Bottom of the lowest band, from local energies, in a face-centred cubic lattice with space group F23

A particle in the infinite continuum has H = −∇² + V, where

V = 6 C₁ + 10 C₂ − C₃
C₁ = cos x cos y cos z
C₂ = sin x sin y sin z
C₃ = cos(4x + 2z) + cos(4x − 2z) + cyclic

Lengths are in units of a/2π and energies of (2πħ/a)²/2m, for a cube of side a. Reciprocal vectors G = (h, j, l) have integer entries that are all even or all odd, and |G|² = h² + j² + l². Bound the least energy E₀, which is measured from V's mean. “+ cyclic” adds the two images, under x → y → z → x, of all the terms before it in its sum.

Bounds are rounded outwards (lower ones down, upper ones up). Percentages come from the printed numbers.

Term by term V ≥ −(6×1 + 10×1 + 1×6) = −22, and subdividing the cell proves V ≥ v = −12.1. To improve on E₀ ≥ −12.1, write H = (∇ + ∇S)†·(∇ + ∇S) + ε, with S real and periodic. Here ε = V + ∇²S − |∇S|² is the local energy of exp(−S). The first term is nonnegative and annihilates exp(−S), so min ε ≤ E₀ ≤ max ε (Barta).

Build S from C₁, C₂ and C₃. Each symmetrized wave C below has −∇²C = tC, so its coefficient in ∇Cᵢ·∇Cⱼ is that in CᵢCⱼ times (tᵢ + tⱼ − t)/2.

wave | t | size at most
C₁ | 3 | 1
C₂ | 3 | 1
C₃ | 20 | 6
C₄ = cos 2x + cos 2y + cos 2z | 4 | 3
C₅ = cos(2x + 2y) + cos(2x − 2y) + cyclic | 8 | 6
C₆ = cos 3x cos y cos z + cyclic | 11 | 3
C₇ = sin 3x sin y sin z + cyclic | 11 | 3
C₈ = cos 2x cos 2y cos 2z | 12 | 1
C₉ = sin 2x sin 2y sin 2z | 12 | 1
C₁₀ = cos 4x + cos 4y + cos 4z | 16 | 3
C₁₁ = cos 3x cos 3y cos z + cyclic | 19 | 3
C₁₂ = sin 3x sin 3y sin z + cyclic | 19 | 3
C₁₃ = cos 4x cos 2y cos 2z + cyclic | 24 | 3
C₁₄ = cos 5x cos y cos z + cyclic | 27 | 3
C₁₅ = sin 5x sin y sin z + cyclic | 27 | 3
C₁₆ = cos 5x cos y cos 3z + cyclic | 35 | 3
C₁₇ = sin 5x sin y sin 3z + cyclic | 35 | 3
C₁₈ = cos 6x cos 4y cos 2z + cyclic | 56 | 3
C₁₉ = cos 8x + cos 8y + cos 8z | 64 | 3
C₂₀ = cos(8x + 4z) + cos(8x − 4z) + cyclic | 80 | 6

C₁² = 1/8 + (1/8) C₄ + (1/16) C₅ + (1/8) C₈, so |∇C₁|² = 3/8 + (1/8) C₄ − (1/16) C₅ − (3/8) C₈
C₁C₂ = (1/8) C₉, so ∇C₁·∇C₂ = −(3/8) C₉
C₁C₃ = (1/2) C₆ + (1/2) C₁₁ + (1/2) C₁₄ + (1/2) C₁₆, so ∇C₁·∇C₃ = 3 C₆ + C₁₁ − C₁₄ − 3 C₁₆
C₂² = 1/8 − (1/8) C₄ + (1/16) C₅ − (1/8) C₈, so |∇C₂|² = 3/8 − (1/8) C₄ − (1/16) C₅ + (3/8) C₈
C₂C₃ = (1/2) C₇ − (1/2) C₁₂ − (1/2) C₁₅ + (1/2) C₁₇, so ∇C₂·∇C₃ = 3 C₇ − C₁₂ + C₁₅ − 3 C₁₇
C₃² = 3 + C₁₀ + 4 C₁₃ + 4 C₁₈ + C₁₉ + (1/2) C₂₀, so |∇C₃|² = 60 + 12 C₁₀ + 32 C₁₃ − 32 C₁₈ − 12 C₁₉ − 10 C₂₀

For S = s₁C₁ + s₂C₂ + s₃C₃, ε has mean −0.375 s₁² − 0.375 s₂² − 60 s₃², and its terms include C₁ times 6 − 3 s₁, C₂ times 10 − 3 s₂ and C₃ times −1 − 20 s₃.

The coefficients 2, 10/3 and −0.05 would make ∇²S cancel V. Tuned for a term-by-term estimate, S = 0.27 C₁ + 0.27 C₂ − 0.05 C₃ gives
ε = −0.204675 + 5.19 C₁ + 9.19 C₂ + 0.0091125 C₅ + 0.081 C₆ + 0.081 C₇ + 0.054675 C₉ − 0.03 C₁₀ + 0.027 C₁₁ − 0.027 C₁₂ − 0.08 C₁₃ − 0.027 C₁₄ + 0.027 C₁₅ − 0.081 C₁₆ − 0.081 C₁₇ + 0.08 C₁₈ + 0.03 C₁₉ + 0.025 C₂₀.
The waves add up to at most 16.596 in size, so E₀ ≥ −16.81, which is no better than v.

Tuned for the true minimum, S = 0.8 C₁ + 1.4 C₂ − 0.04 C₃ gives
ε = −1.071 + 3.6 C₁ + 5.8 C₂ − 0.2 C₃ + 0.165 C₄ + 0.1625 C₅ + 0.192 C₆ + 0.336 C₇ − 0.495 C₈ + 0.84 C₉ − 0.0192 C₁₀ + 0.064 C₁₁ − 0.112 C₁₂ − 0.0512 C₁₃ − 0.064 C₁₄ + 0.112 C₁₅ − 0.192 C₁₆ − 0.336 C₁₇ + 0.0512 C₁₈ + 0.0192 C₁₉ + 0.016 C₂₀.
At (0, 0, π), ε ≈ −4.80, and subdivision proves −4.90 ≤ ε ≤ 7.1 everywhere.

Since min ε is concave in S, it can be maximized numerically, and then proved by subdivision. The listed waves join S in order of their terms' sizes in the last ε above. The shortfall is measured from the upper end of −3.874 ≤ E₀ ≤ −3.873, which Ritz's method and a Schur complement give in 477 fully symmetric functions (the ground state is positive, so it has that symmetry).

waves in S | rounded coefficients of C₁, C₂, C₃ | E₀ ≥ | relative shortfall | time
C₁, C₂ and C₃ | 0.80, 1.4, −0.04 | −4.90 | 27% | 2.2 s
+ C₇, C₁₇ | 1.1, 1.7, −0.03 | −4.74 | 22% | 1.0 s
+ C₅, C₆, C₉ | 0.97, 2.1, −0.04 | −4.53 | 17% | 0.6 s
+ C₄, C₈, C₁₂, C₁₅, C₁₆ | 0.94, 2.3, −0.04 | −4.21 | 8.7% | 0.7 s
+ C₁₀, C₁₁, C₁₃, C₁₄, C₁₈, C₁₉, C₂₀ | 1.1, 2.4, −0.04 | −4.08 | 5.3% | 1.2 s

Add one wave to C₁, C₂ and C₃ and optimize again, for six of the 17 others. C₅ with a rounded coefficient of 0.0093 gives E₀ ≥ −4.83 (removing 6.8% of the shortfall), C₇ with 0.058 gives −4.74 (16%) and C₁₇ with −0.0034 gives −4.85 (4.9%). C₆, C₉ and C₁₆ each remove little or nothing.

Second-order perturbation theory gives −6²×(1/8)/3 − 10²×(1/8)/3 − 1²×3/20 ≈ −5.817, which is provably too low, by about 50% of |E₀|.